Temple and Lehmann bounds for a two-Gaussian nucleon–nucleon potential in the s wave

In the continuum in three dimensions, H = −41.5∇² + V(r), in MeV and fm, with V(r) = 200e^(−1.5r²) − 240e^(−0.6r²). Bound the lowest level E with ℓ = 0, using N-term polynomials in r times r e^(−0.8r) or in r² times r e^(−0.25r²) as reduced radial functions. Errors are relative to the binding energy.

Bounds are rounded outwards (lower ones down, upper ones up). Errors and the gap come from the printed numbers.

Temple's bound, E ≥ ⟨H⟩ − σ²/(ρ − ⟨H⟩) with σ² = ⟨H²⟩ − ⟨H⟩², follows from (H − E)(H − ρ) ≥ 0. It needs a ρ above ⟨H⟩ and no higher than the rest of this sector's spectrum. Bargmann's limit on the number of levels, ∫ r max(−V, 0) dr/41.5 ≈ 3.213, doesn't exclude a second one, but a validated node count does, so ρ = 0. For reference, node counting gives −18.7860 < E < −18.7859. The tables give the N-term Ritz upper bound, that state's variance and Temple bound, and Lehmann's lower bound. Brackets give errors from the middle of the node count's interval.

For u = r e^(−0.8r), Hu/u = 66.4/r − 26.56 − 240e^(−0.6r²) + 200e^(−1.5r²). ⟨1/r⟩ = 4/5 = 0.8, ⟨e^(−0.6r²)⟩ ≈ 0.2866710 and ⟨e^(−1.5r²)⟩ ≈ 0.1347218, so ⟨H⟩ ≈ −15.2967. The square is 4408.96/r² − 3527.168/r + 705.4336 − 31872e^(−0.6r²)/r + 12748.8e^(−0.6r²) + 57600e^(−1.2r²) + 26560e^(−1.5r²)/r − 10624e^(−1.5r²) − 96000e^(−2.1r²) + 40000e^(−3r²), so ⟨H²⟩ ≈ 5643 − 2822 + 705 − 12694 + 3655 + 9495 + 6694 − 1431 − 9350 + 2696 ≈ 2591 and σ² ≈ 2357. Temple subtracts 2357/15.30 ≈ 154.1.
With u normalized and ru added, the matrices of 1, H and H² are S ≈ [[1, 1.875], [1.875, 4.6875]], H ≈ [[−15.2967, −31.7487], [−31.7487, −23.7054]] and G ≈ [[2591.12, −1258.79], [−1258.79, 4349.59]]. From the unrounded entries, Ritz's equation is λ² − 20.1808λ − 550.715 ≈ 0. Lehmann's bound, the best Temple bound in the span, is the root below ρ of det(G − ρH − λ(H − ρS)), here λ² − 322.122λ − 15008.1 ≈ 0.
N | Ritz | its σ² | its Temple bound | Lehmann
1 | −15.29 (19%) | 2360 | −170 (805%) | −170 (805%)
2 | −15.45 (18%) | 1765 | −130 (592%) | −41.3 (120%)
3 | −16.86 (10%) | 627 | −54.1 (188%) | −32.9 (75%)
4 | −18.09 (3.7%) | 211 | −29.8 (59%) | −28.6 (52%)
6 | −18.54 (1.3%) | 662 | −54.3 (189%) | −26.2 (39%)
8 | −18.61 (0.94%) | 272 | −33.3 (77%) | −21.0 (12%)
At N = 8 (1.8 s), the Ritz state's innermost 1% of probability carries 73% of σ², and its outermost 1% carries 1%.

For u = r e^(−0.25r²), Hu/u = 62.25 − 10.375r² − 240e^(−0.6r²) + 200e^(−1.5r²). ⟨r²⟩ = 3, ⟨e^(−0.6r²)⟩ = 5√55/121 ≈ 0.3064545 and ⟨e^(−1.5r²)⟩ = 1/8 = 0.125, so ⟨H⟩ ≈ −17.4241. The square is 3875.0625 − 1291.6875r² + 107.640625r⁴ − 29880e^(−0.6r²) + 4980r²e^(−0.6r²) + 57600e^(−1.2r²) + 24900e^(−1.5r²) − 4150r²e^(−1.5r²) − 96000e^(−2.1r²) + 40000e^(−3r²), so ⟨H²⟩ ≈ 3875.06 − 3875.06 + 1614.61 − 9156.86 + 2081.10 + 9187.64 + 3112.50 − 389.06 − 8095.92 + 2159.80 ≈ 513.81 and σ² ≈ 210.21. Temple subtracts 210.21/17.424 ≈ 12.06.
Adding r²u gives S ≈ [[1, 3], [3, 15]], H ≈ [[−17.4241, −50.4192], [−50.4192, 137.871]] and G ≈ [[513.811, 2158.79], [2158.79, 27709.8]]. From the unrounded entries, Ritz's equation is λ² − 29.8375λ − 824.062 ≈ 0. Lehmann's is λ² − 39.2949λ − 1936.99 ≈ 0.
N | Ritz | its σ² | its Temple bound | Lehmann
1 | −17.4 (7.4%) | 210 | −29.5 (57%) | −29.5 (57%)
2 | −17.4 (7.4%) | 204 | −29.2 (55%) | −28.6 (52%)
3 | −18.49 (1.6%) | 97.2 | −23.8 (27%) | −23.7 (26%)
4 | −18.59 (1.0%) | 85.1 | −23.2 (23%) | −23.1 (23%)
6 | −18.693 (0.49%) | 58.2 | −21.9 (17%) | −21.7 (16%)
8 | −18.747 (0.21%) | 30.0 | −20.4 (8.6%) | −20.3 (8.1%)
At N = 8 (0.1 s), the Ritz state's innermost 1% of probability carries 19% of σ², and its outermost 1% carries 5%.

With ρ = 0, the tables give at best −20.3 ≤ E ≤ −18.747, a gap of 8.3%.